Spectral gap of a quantum graph with 13 vertices and 18 wires

The wires are AB, DE, DF, FG, GH, HJ of length 1; IJ of length 2; BD, EJ, IM of length 3; AE, AJ, BC, CE, CK, FH, FI, GL of length 4. The Hamiltonian is −d²/dx², with ψ continuous and outgoing slopes that add up to zero at each vertex, so λ₁ = 0. Bound the gap λ₂. Does deleting a wire raise it or lower it?

Bounds are rounded outwards (lower ones down, upper ones up). Percentages and ratios come from the printed bounds.

Cutting CK, GL or IM disconnects the graph, so rearrangement compares it only with an interval of the same length 49 (Nicaise): λ₂ ≥ π²/2401 ≥ 0.00411.

From above, take ψ linear on each wire, with A = 1, B = 2, C = 6, D = 0, E = 1, F = −2, G = −3, H = −3, I = −4, J = −2, K = 10, L = −5, M = −5.

wire | ℓ | ∫ψ′² | ∫ψ | ∫ψ²
AB | 1 | 1 | 3/2 | 7/3
AE | 4 | 0 | 4 | 4
AJ | 4 | 9/4 | −2 | 4
BC | 4 | 4 | 16 | 208/3
BD | 3 | 4/3 | 3 | 4
CE | 4 | 25/4 | 14 | 172/3
CK | 4 | 4 | 32 | 784/3
DE | 1 | 1 | 1/2 | 1/3
DF | 1 | 4 | −1 | 4/3
EJ | 3 | 3 | −3/2 | 3
FG | 1 | 1 | −5/2 | 19/3
FH | 4 | 1/4 | −10 | 76/3
FI | 4 | 1 | −12 | 112/3
GH | 1 | 0 | −3 | 9
GL | 4 | 1 | −16 | 196/3
HJ | 1 | 1 | −5/2 | 19/3
IJ | 2 | 2 | −6 | 56/3
IM | 3 | 1/3 | −27/2 | 61
all | 49 | 401/12 | 1 | 1909/3

With its mean removed, λ₂ ≤ (401/12)/(1909/3 − 1²/49) = 19649/374152 ≤ 0.05252.

On all such functions, ∫ψ′² − 0.048∫ψ² has the diagonal (1.356, 1.455, 0.558, 2.253, 1.641, 2.34, 2.154, 2.154, 0.9393, 1.923, 0.186, 0.186, 0.2853) and the off-diagonals −1.008 for ℓ = 1, −0.516 for ℓ = 2, −0.3573 for ℓ = 3 and −0.282 for ℓ = 4. Of its pivots 1.36, 0.706, 0.445, 2.03, 0.472, 1.04, 1.18, 0.690, 0.601, −14.7, 0.095, 0.087, 0.058, one is negative, so these functions' gap exceeds 0.048. The rest of a general ψ vanishes at the vertices, adds its energy without a cross term, and costs at least π²/16. By Cauchy–Schwarz, 1/λ₂ ≤ 1/0.048 + 16/π², so λ₂ ≥ 0.04453. Dividing the wires into equal elements, the same two arguments give:

length | nodes | lower | upper | width/upper | time
1 | 44 | 0.04790 | 0.04814 | 0.50% | 3 ms
1/2 | 93 | 0.047935 | 0.047994 | 0.12% | 5 ms
1/4 | 191 | 0.047942 | 0.047958 | 0.033% | 30 ms
1/8 | 387 | 0.0479447 | 0.0479485 | 0.0079% | 0.1 s

On a wire of length ℓ, a solution of energy k² is fixed by its end values, which allows an exact count. The number of levels below k² is Σ⌊kℓ/π⌋ plus the number of negative Gaussian pivots of the vertex matrix with diagonal Σ cot kℓ and off-diagonals −1/sin kℓ.

Here every kℓ is below π, so only the pivots count.

k | pivots, A to M | count
0.21896 | 6.16, 3.18, 1.97, 9.21, 1.91, 4.15, 4.71, 1.64, 0.284, −1977, 0.381, 0.308, 0.00028 | 1
0.21897 | 6.16, 3.18, 1.97, 9.21, 1.91, 4.14, 4.71, 1.64, 0.270, −2085, 0.381, 0.308, −0.00036 | 2

The count alone gives 0.0479434 ≤ λ₂ ≤ 0.0479479, and its lower bound is 12 times the first one. The elements' best lower bound is sharper, so in all 0.0479447 ≤ λ₂ ≤ 0.0479479.

Deleting a wire removes both a connection and some length. The same count is repeated for each wire that lies on a loop.

deleted | trial ψ at its vertices | new λ₂ ≥ | new λ₂ ≤ | change of midpoint
CE | 6, 1 | 0.031684 | 0.031685 | −34%
BC | 2, 6 | 0.036900 | 0.036901 | −23%
AJ | 1, −2 | 0.042165 | 0.042166 | −12%
EJ | 1, −2 | 0.042572 | 0.042573 | −11%
BD | 2, 0 | 0.043347 | 0.043348 | −9.6%
DF | 0, −2 | 0.029427 | 0.029428 | −39%
FI | −2, −4 | 0.049683 | 0.049685 | +3.6%
IJ | −4, −2 | 0.039749 | 0.039750 | −17%
AB | 1, 2 | 0.041739 | 0.041740 | −13%
DE | 0, 1 | 0.042119 | 0.042120 | −12%
FG | −2, −3 | 0.045270 | 0.045271 | −5.6%
FH | −2, −3 | 0.049788 | 0.049789 | +3.8%
HJ | −3, −2 | 0.045251 | 0.045252 | −5.6%
AE | 1, 1 | 0.047975 | 0.047976 | +0.06%
GH | −3, −3 | 0.048082 | 0.048084 | +0.29%

Among these, the largest rise is 3.8%, for FH, and the largest fall is 39%, for DF.